The transverse-field Ising model on an 8-site fragment of the face-centred cubic lattice, at Γ = 1

With Pauli matrices on 8 sites, H = C − Γ Σ Xᵢ and C = Σ J ZᵢZⱼ over 13 bonds:
J = −1 on 1–2, 2–4, 2–5, 2–6, 3–4, 4–5, 4–7, 5–6, 5–7, 5–8, 6–7, 6–8, 7–8
Bound the lowest energy E₀.

Bounds are rounded outwards (lower ones down, upper ones up), and the values g(b) are rounded down before they are summed. Errors come from the printed bounds.

C is least, −13, in 2 configurations, such as all up. So −13 − 8×1 = −21 ≤ E₀ ≤ −13. Give each site half of its bonds' energy, of size at most ½Σ|J|. Xᵢ anticommutes with that, so E₀ ≥ −2×√(1² + 0.5²) − √(1² + 1.5²) − 4×√(1² + 2²) − √(1² + 2.5²) ≥ −15.676.

No off-diagonal element is positive, so E₀ ≥ min Hψ/ψ over configurations, for any ψ > 0 (Barta). Take ψ = r^(C/2) with r = 0.65. If flipping site i raises C by 2bᵢ, then Hψ/ψ = Σ g(bᵢ) with g(b) = −b/2 − 0.65ᵇ, which is at least −2.617 at b = 5, −2.179 at 4, −1.775 at 3, −1.423 at 2, −1.15 at 1, −1 at 0, −1.039 at −1, −1.367 at −2, −2.142 at −3, −3.603 at −4, −6.119 at −5. The worst configuration at each value of C:
C | configurations | down spins of the worst | Hψ/ψ
−13 | 2 | {} | g(5) + 4g(4) + g(3) + 2g(1) ≥ −15.408
−11 | 4 | {1} | g(5) + 3g(4) + g(3) + g(2) + g(1) + g(−1) ≥ −14.541
−9 | 2 | {1,3} | g(5) + 2g(4) + g(3) + 2g(2) + 2g(−1) ≥ −13.674
−7 | 6 | {1…7} | 2g(4) + g(3) + 2g(2) + 2g(1) + g(−3) ≥ −13.421
−5 | 18 | {2} | g(4) + 2g(3) + 2g(2) + g(1) + g(−1) + g(−4) ≥ −14.367
−3 | 30 | {5} | 4g(2) + 3g(1) + g(−5) ≥ −15.261
−1 | 50 | {1,5} | 3g(2) + 2g(1) + g(0) + g(−1) + g(−5) ≥ −14.727
1 | 66 | {1,3,5} | 2g(2) + g(1) + 2g(0) + 2g(−1) + g(−5) ≥ −14.193
3 | 52 | {4,6} | 3g(1) + 2g(0) + g(−1) + 2g(−4) ≥ −13.695
5 | 22 | {1,4,6} | 2g(1) + g(0) + 2g(−1) + g(−2) + 2g(−4) ≥ −13.951
7 | 4 | {1,4,5,6} | 4g(−1) + 3g(−2) + g(−4) ≥ −11.86
So Barta's bound is E₀ ≥ −15.408.

The eigenvector certifies −14.63167 ≤ E₀ ≤ −14.63166. It has mean X ≈ 0.39, and weight ≈ 0.64 on the 2 minima of C. Optimized Barta and Rayleigh bounds, with sizes counted after symmetry, and errors from that upper end relative to the 1.63166 that it gains below −13:
  log ψ ∝ C (1 parameter): −15.387 (46%) and −14.424 (13%)
  a weight per bond (8 parameters): −15.030 (24%) and −14.452 (11%)
  + ZᵢZⱼ at distance 2 (13 parameters): −14.804 (11%) and −14.574 (3.5%)
  + all ZᵢZⱼ (16 parameters): −14.764 (8.1%) and −14.582 (3.0%)
  + any function of each bᵢ (24 parameters, 0.1 s): −14.661 (1.8%) and −14.6281 (0.22%)
Minimizing ⟨H⟩ subject only to ⟨O†O⟩ ≥ 0 needs no enumeration. It gives −14.819 (11%; 53 moments) with O spanned by 1 and single Paulis, −14.819 (11%; 112 moments) with bond ZZ too and −14.6395 (0.48%; 581 moments, 0.5 s) with all bond strings.

The two simple lower bounds at other fields, each retuned:
Γ | anticommutation ≥ | r | Barta ≥ | E₀ ≤
0.25 | −13.22 | 0.481 | −13.33 | −13.10
3 | −27.77 | 0.8353 | −26.83 | −25.60
10 | −81.24 | 0.9494 | −80.77 | −80.35